Bounds on the spin states of a dimer of edge-sharing t₂g ions with seven electrons

The cluster has six orbitals and seven electrons, with model parameters in eV:
- ions A and B: orbitals xz, yz and xy at ε = 0, with xy raised by 0.3; U = 3, J = 0.7
Each atom has Σ εᵢnᵢ + U Σ nᵢ↑nᵢ↓, plus Kanamori's (U − 5J/2)nᵢnⱼ − 2J Sᵢ·Sⱼ + J(c†ᵢ↑c†ᵢ↓cⱼ↓cⱼ↑ + h.c.) for each pair of its orbitals. The hopping −t Σσ (c†ᵢσ cⱼσ + h.c.) has t = 0.4 for A(xy)–B(xy); t = −0.2 for A(xz)–B(yz) and A(yz)–B(xz).

E(S) is this finite model's lowest energy with total spin S, measured from 12.2 eV, the rounded minimum without hopping. Which spin is lowest, and how much of the Hilbert space does a proof need?

Bounds are rounded outwards (lower ones down, upper ones up, after a tiny safety margin that can shift even round values). Unless stated otherwise, differences and percentages come from the printed numbers.

Write n(s) for an atom with n electrons and spin s. The atomic multiplets used below are
- A and B: 2(1) at 0.9 and 1.2; 2(0) at 2.3; 3(3/2) at 3; 3(1/2) at 5.038, 5.1, 6.5 and 6.562; 4(1) at 9.2 and 9.5; 4(0) at 10.466, 10.6 and 10.9; 5(1/2) at 16.3 and 16.6

Sort the states of spin S into classes by the multiplet on each atom, merging classes that differ by a symmetry of the bond pattern. If a state's parts have lengths xₖ, then ⟨H⟩ ≥ Σ fₖxₖ² − 2Σ τₖₗxₖxₗ, where fₖ is class k's atomic energy and τₖₗ, for l < k, is the norm of the hopping between two classes. So this comparison matrix's lowest eigenvalue bounds E(S) from below. H also conserves the parity of the electron count in each of {A(xz), B(yz)}, {A(yz), B(xz)} and {A(xy), B(xy)}, so each parity sector can have its own matrix, and E(S) is at least the least of their bounds. Numerically a lowest state lies in (odd, even, even) for S = 1/2 and 3/2 and (even, odd, even) for S = 5/2. There the matrix has 20 classes for S = 1/2, eight classes for S = 3/2 and one class for S = 5/2, of which the table lists the main ones. Hopping within a class lowers f by the amount shown.

class | A B | f | τ to earlier rows, S = 1/2 | τ to earlier rows, S = 3/2 | τ to earlier rows, S = 5/2 | x² at the bound, S = 3/2 | true weight
1 | 4(1) 3(3/2) | 0 | 0.0667 within | 0.133 within | 0.200 within | 0.942 | 0.962
2 | 4(0) 3(3/2) | 1.4 | no such state | – | no such state | 0.004 | 0.0009
3 | 4(1) 3(1/2) | 2.1 | 0.249 to 1, 0.100 within | 0.197 to 1, 0.224 to 2, 0.200 within | no such state | 0.019 | 0.009
4 | 4(1) 3(1/2) | 2.338 | 0.386 to 1, 0.136 to 3, 0.0303 within | 0.305 to 1, 0.236 to 2, 0.273 to 3, 0.0606 within | no such state | 0.021 | 0.017
5 | 4(0) 3(1/2) | 3.304 | 0.124 to 4, 0.169 within | no such state | no such state | – | –
6 | 4(0) 3(1/2) | 3.5 | 0.231 to 3, 0.236 to 4, 0.219 within | no such state | no such state | – | –
7 | 4(1) 3(1/2) | 3.5 | 0.163 to 1, 0.0764 to 3, 0.194 to 5, 0.132 to 6, 0.0500 within | 0.129 to 1, 0.100 to 2, 0.153 to 3, 0.100 within | no such state | 0.002 | 0.001
8 | 4(0) 3(1/2) | 3.738 | 0.409 to 3, 0.0742 to 4, 0.101 to 5, 0.236 to 6, 0.0606 within | no such state | no such state | – | –
9 | 4(1) 3(1/2) | 3.862 | 0.254 to 1, 0.0899 to 3, 0.0460 to 4, 0.0275 to 5, 0.156 to 6, 0.113 to 8, 0.0697 within | 0.201 to 1, 0.156 to 2, 0.180 to 3, 0.0919 to 4, 0.139 within | no such state | 0.004 | 0.003
10 | 4(0) 3(1/2) | 4.828 | 0.188 to 4, 0.0375 to 5, 0.128 to 7, 0.154 to 8, 0.0417 to 9, 0.00833 within | no such state | no such state | – | –
11 | 4(0) 3(1/2) | 5.262 | 0.270 to 3, 0.113 to 4, 0.0225 to 5, 0.156 to 6, 0.0919 to 8, 0.171 to 9, 0.0341 to 10, 0.139 within | no such state | no such state | – | –
12 | 5(1/2) 2(1) | 16.3 + 1.2 − 12.2 = 5.3 | 0.231 to 1, 0.108 to 3, 0.237 to 5, 0.187 to 6, 0.0707 to 7, 0.360 to 10 | 0.183 to 1, 0.141 to 2, 0.216 to 3, 0.141 to 7 | no such state | 0.002 | 0.001
13 | 5(1/2) 2(1) | 16.6 + 0.9 − 12.2 = 5.3 | 0.462 to 1, 0.163 to 3, 0.0835 to 4, 0.0687 to 5, 0.283 to 6, 0.204 to 8, 0.0550 to 9, 0.0453 to 10, 0.135 to 11 | 0.365 to 1, 0.283 to 2, 0.327 to 3, 0.167 to 4, 0.110 to 9 | no such state | 0.006 | 0.006
14 | 5(1/2) 2(0) | 6.7 | 0.490 to 3, 0.204 to 4, 0.0561 to 5, 0.283 to 6, 0.167 to 8, 0.135 to 9, 0.0370 to 10, 0.110 to 11 | no such state | no such state | – | –

With their entries unrounded, the whole matrices' lowest eigenvalues are at least −0.2555, −0.2636 and −0.2001. Next, keep all states below a cut in f. Alone they give an upper bound. Keeping their coupling to the rest, whose own block is replaced by floors from its comparison matrix, gives a lower bound. For S = 3/2 the cuts keep 6, 46, 84 and 84 of 84 states. The last row is a verified diagonalization, and the others took 0.8 s in all.

method | E(1/2) | E(3/2) | E(5/2)
classes by charge alone | ≥ −0.3054 | ≥ −0.2733 | ≥ −0.2001
classes by multiplet | ≥ −0.2555 | ≥ −0.2636 | ≥ −0.2001
classes by multiplet and parity | ≥ −0.2555 | ≥ −0.2636 | ≥ −0.2001
cut at 1 eV | [−0.256, −0.066] | [−0.264, −0.133] | [−0.2001, −0.1999]
cut at 3 eV | [−0.256, −0.154] | [−0.2433, −0.1886] | [−0.2001, −0.1999]
cut at 6 eV | [−0.2366, −0.2341] | [−0.2422, −0.2421] | [−0.2001, −0.1999]
cut at 10 eV | [−0.2366, −0.2363] | [−0.2422, −0.2421] | [−0.2001, −0.1999]
all states | [−0.23653, −0.23652] | [−0.24213, −0.24212] | [−0.20001, −0.19999]

For S = 3/2 the multiplet bound in the sector shown misses the last row's upper end by 0.02148 eV, or 8.9% of |E(3/2)|, which measures the gain from hopping. Making the true state's couplings between classes all negative accounts for 7% of the unrounded slack; that part is interference around loops of classes. The ground state is a quartet, and the doublet is 5.59 to 5.61 meV higher. Given its upper bound, the rows down to the cut at 6 eV already exclude the other spins shown.

With every hopping scaled, the bound by multiplet and parity and a numerical eigenvector give these brackets.

factor | E(1/2) | E(3/2) | E(5/2) | width/|E(3/2)|
0.25 | [−0.02742, −0.02721] | [−0.04022, −0.03996] | [−0.05001, −0.04999] | 0.65%
0.5 | [−0.0776, −0.0756] | [−0.0958, −0.0934] | [−0.10001, −0.09999] | 2.6%
1.5 | [−0.560, −0.480] | [−0.525, −0.446] | [−0.30001, −0.29999] | 18%
2 | [−1.015, −0.803] | [−0.885, −0.704] | [−0.50001, −0.49999] | 26%